NH⁷⁺ at a bond length of 0.15: a two-sided bound from Temple's inequality, and the terms that raise the lower bound

An electron moves around two fixed nuclei on the z axis: A, of charge 7, at z = −0.075, and B, of charge 1, at z = 0.075. Its distances are a from A and b from B. E is the ground-state energy. In atomic units, without the constant Coulomb energy between A and B,
  H = −∇²/2 + V, with V = −7/a − 1/b.
The task is to bound E from both sides, without a basis set. Proved bounds are rounded outwards at each step, starting from unrounded values. The window and the final percentages come from the printed energies, and a number after “at most” is rounded up.

Use the prolate spheroidal coordinates λ = 20(a + b)/3 and μ = 20(a − b)/3, and let p = λ² − μ², so that λ ≥ 1, −1 ≤ μ ≤ 1 and V = 80μ/p − 320λ/(3p). The lowest state is unique and has no nodes, so it is a function of λ and μ. With Δ = ∇²,
  |∇λ|² = 1600(λ² − 1)/(9p), |∇μ|² = 1600(1 − μ²)/(9p), ∇λ·∇μ = 0, Δλ = 3200λ/(9p), Δμ = −3200μ/(9p).

Let E₁ be the next level among states of this form, or the start of their continuum if there is none. On these states (H − E)(H − E₁) ≥ 0, as no level lies between. For a trial state with mean ⟨H⟩ < E₁ and variance σ² = ⟨H²⟩ − ⟨H⟩², that gives
  ⟨H⟩ − σ²/(E₁ − ⟨H⟩) ≤ E ≤ ⟨H⟩ (Temple's inequality).
E₁ may be replaced by a proved lower bound that is still above ⟨H⟩, but not by a variational estimate, which is too high. So first bound E₁ from below.

Give the nuclei shares κ₁ and κ₂ of the kinetic energy, with κ₁ + κ₂ = 1. The two parts are hydrogen-like, with levels −49/(2κ₁n²) and −1/(2κ₂n²) for n ≥ 1. At the best split, these add up to −(7/n₁ + 1/n₂)²/2. By Weyl's inequality, n₁ = n₂ = 1 bounds the lowest level, and n₁ = 2, n₂ = 1 the second. This proves E₁ ≥ −10.125.

That argument ignores how much the two nuclei's lowest orbitals overlap. The Birman–Schwinger principle uses it. Let T = (k² − ∇²)/2. The eigenvalues of T⁻¹(1/a) are 1/(kn) for n ≥ 1, and the largest belongs to the Sturmian exp(−ka). So in the inner product ⟨f|T|g⟩,
  kT⁻¹(7/a + 1/b) ≤ 4 + (7Π₁ + Π₂)/2,
where Π₁ and Π₂ project on the two nuclei's Sturmians. Their overlap is O = (1 + w) exp(−w), with w = 0.15k, so the second largest eigenvalue of 7Π₁ + Π₂ is Λ = 4 − √(9 + 7O²). At most one level lies below −k²/2 if 4 + Λ/2 ≤ k. Iterate, working from unrounded values and rounding k up:
  k | O | Λ | 4 + Λ/2
  4.5 | 0.8528 | 0.2462 | 4.1231
  4.13 | 0.8716 | 0.2161 | 4.1080
  4.11 | 0.8726 | 0.2144 | 4.1072
The condition holds at k = 4.11, which proves E₁ ≥ −8.5.

The better of these is E₁ ≥ −8.5. Now take ψ = P exp(−S). For any function g,
  H(g exp(−S)) = (Wg + ∇S·∇g − Δg/2) exp(−S), with W = V + ΔS/2 − |∇S|²/2.
The variance is the mean square of Hψ/ψ − ⟨H⟩, the deviation of the local energy. Each round shows how much of it lies in a few regions, but chooses its term by scanning a fixed list of 15 terms for P and 3 for S. A constant in a denominator is tried at two values, and the better is used. Terms are ranked by the lower bound that they give. The best term, one of the next four, the one with the lowest ⟨H⟩ and a few drawn at random are shortlisted and optimized more thoroughly, and the best of them is kept. A large variational calculation, which is no part of the proof, is done first to set the regions and the constants, to measure gains and to judge when to stop.
The tables below are only computed. Those of the shortlists use unrounded values, and leave out near-ties with the best. For each state that is kept, P is optimized again after S is rounded, and ⟨H⟩ and σ² are enclosed by quadrature with rigorous error bounds.

Start with S = 0.57λ + 0.47μ and P = 1. The local energy is
  W = −28.88(λ² − 1)/p − 4418(1 − μ²)/(225p) − 16λ/(3p) − 32μ/(9p),
so its mean and variance follow from those of its terms, which are shown rounded:
  term | mean | covariances with the terms so far
  (λ² − 1)/p | 0.83933 | 0.035415
  (1 − μ²)/p | 0.16067 | −0.035415, 0.035415
  λ/p | 0.47842 | −0.041395, 0.041395, 0.11285
  μ/p | −0.07552 | 0.007051, −0.007051, −0.051565, 0.081173
Then ⟨H⟩ ≈ −29.67775 and σ² ≤ 1.69. Temple's correction is at most 1.69/21.1 ≤ 0.0801, which proves −29.7579 ≤ E ≤ −29.6777.

Round 1. Of five regions, which may overlap, those with the most variance are:
  region | probability | share of σ² | mean deviation there
  a < 0.06 | 6% | 22% | 0.6
  b < 0.1 | 7% | 58% | −0.3
  μ > 0.6 | 8% | 47% | −1.8
With S = αλ + βμ, some shortlisted terms for P have these values of ∇S·∇g − Δg/2:
  g = μ: (1600β(1 − μ²) + 1600μ)/(9p)
  g = μ⁴: (3200(5μ⁴ − 3μ²) + 6400β(μ³ − μ⁵))/(9p)
  g = λ²μ²: (1600(μ² − λ²) + 3200α(λ³μ² − λμ²) + 3200β(λ²μ − λ²μ³))/(9p)
  g = μ²: (1600(3μ² − 1) + 3200β(μ − μ³))/(9p)
With all the parameters optimized again for each shortlisted term:
  term | its coefficient | ⟨H⟩ | σ² | lower bound
  μ in P | no gain (meaning under about 1% of what is left to gain)
  μ⁴ in P | 0.0091 | −29.67999 | 0.772 | −29.7164
  λ²μ² in P | 0.0032 | −29.67090 | 1.59 | −29.7459
  μ² in P | 0.019 | −29.68004 | 0.169 | −29.6880
Keep μ² in P. Rounded, S = 0.562λ + 0.456μ and P = 1 + 0.019μ².
Then ⟨H⟩ ≈ −29.680095 and σ² ≤ 0.169. Temple's correction is at most 0.169/21.1 ≤ 0.00801, which proves −29.68811 ≤ E ≤ −29.68009.

Round 2. Of five regions, which may overlap, those with the most variance are:
  region | probability | share of σ² | mean deviation there
  b < 0.1 | 7% | 20% | 0.07
  λ > 5.31 | 8% | 22% | 0.69
  μ > 0.6 | 8% | 15% | −0.08
With S = αλ + βμ, some shortlisted terms for P have these values of ∇S·∇g − Δg/2:
  g = 1/(2 + λ): (1600α(1 − λ²)/(2 + λ)² + 1600λ/(2 + λ)² + 1600(1 − λ²)/(2 + λ)³)/(9p)
  g = λμ: (1600αμ(λ² − 1) + 1600βλ(1 − μ²))/(9p)
With all the parameters optimized again for each shortlisted term:
  term | its coefficient | ⟨H⟩ | σ² | lower bound
  μ in P | −0.13 | −29.680076 | 0.130 | −29.68621
  μ² in S | −0.070 | −29.680118 | 0.163 | −29.68782
  1/(2 + λ) in P | −0.13 | −29.683247 | 0.0405 | −29.68516
  λμ in P | −0.0024 | −29.679984 | 0.167 | −29.68787
Keep 1/(2 + λ) in P. Rounded, S = 0.573λ + 0.456μ and P = 1 + 0.019μ² − 0.126/(2 + λ).
Then ⟨H⟩ ≈ −29.683250 and σ² ≤ 0.0416. Temple's correction is at most 0.0416/21.1 ≤ 0.00198, which proves −29.68524 ≤ E ≤ −29.68325.

Round 3. Of five regions, which may overlap, those with the most variance are:
  region | probability | share of σ² | mean deviation there
  a < 0.06 | 6% | 32% | −0.14
  b < 0.1 | 7% | 49% | 0.20
  μ > 0.6 | 8% | 28% | −0.04
With S = αλ + βμ, some shortlisted terms for P have these values of ∇S·∇g − Δg/2:
  g = μ/λ: (1600μ/λ³ + 1600αμ/λ² + 1600β/λ + 1600μ/λ − 1600αμ − 1600βμ²/λ)/(9p)
  g = μ³: (4800(2μ³ − μ) + 4800β(μ² − μ⁴))/(9p)
  g = λ: (1600α(λ² − 1) − 1600λ)/(9p)
  g = μ⁵: (8000(3μ⁵ − 2μ³) + 8000β(μ⁴ − μ⁶))/(9p)
  g = λ²: (1600(1 − 3λ²) + 3200α(λ³ − λ))/(9p)
With all the parameters optimized again for each shortlisted term:
  term | its coefficient | ⟨H⟩ | σ² | lower bound
  μ/λ in P | 0.0015 | −29.6832745 | 0.0385 | −29.68509
  μ³ in P | 0.0028 | −29.6833384 | 0.00150 | −29.683409
  μ in P | −0.12 | −29.6832377 | 0.00579 | −29.683511
  μ² in S | 0.026 | −29.6832498 | 0.0378 | −29.68504
  λ in P | no gain
  μ⁵ in P | 0.0016 | −29.6833256 | 0.0103 | −29.683810
  λ² in P | no gain
Keep μ³ in P. Rounded, S = 0.5732λ + 0.459μ and P = 1 + 0.0198μ² − 0.128/(2 + λ) + 0.0028μ³.
Then ⟨H⟩ ≈ −29.68333842 and σ² ≤ 0.00152. Temple's correction is at most 0.00152/21.1 ≤ 7.21×10⁻⁵, which proves −29.6834106 ≤ E ≤ −29.6833384.
The last table's best bound is within the search's tolerance of the large calculation's E, so stop here.

The window is 7.2×10⁻⁵ wide, at most 2.5×10⁻⁶ of the binding energy below the continuum at 0. The large variational calculation gives E ≈ −29.6833613 and E₁ ≤ −7.9 (computed). So 68% of the window lies below E, and a better bound on E₁ could cut Temple's correction by at most 3%.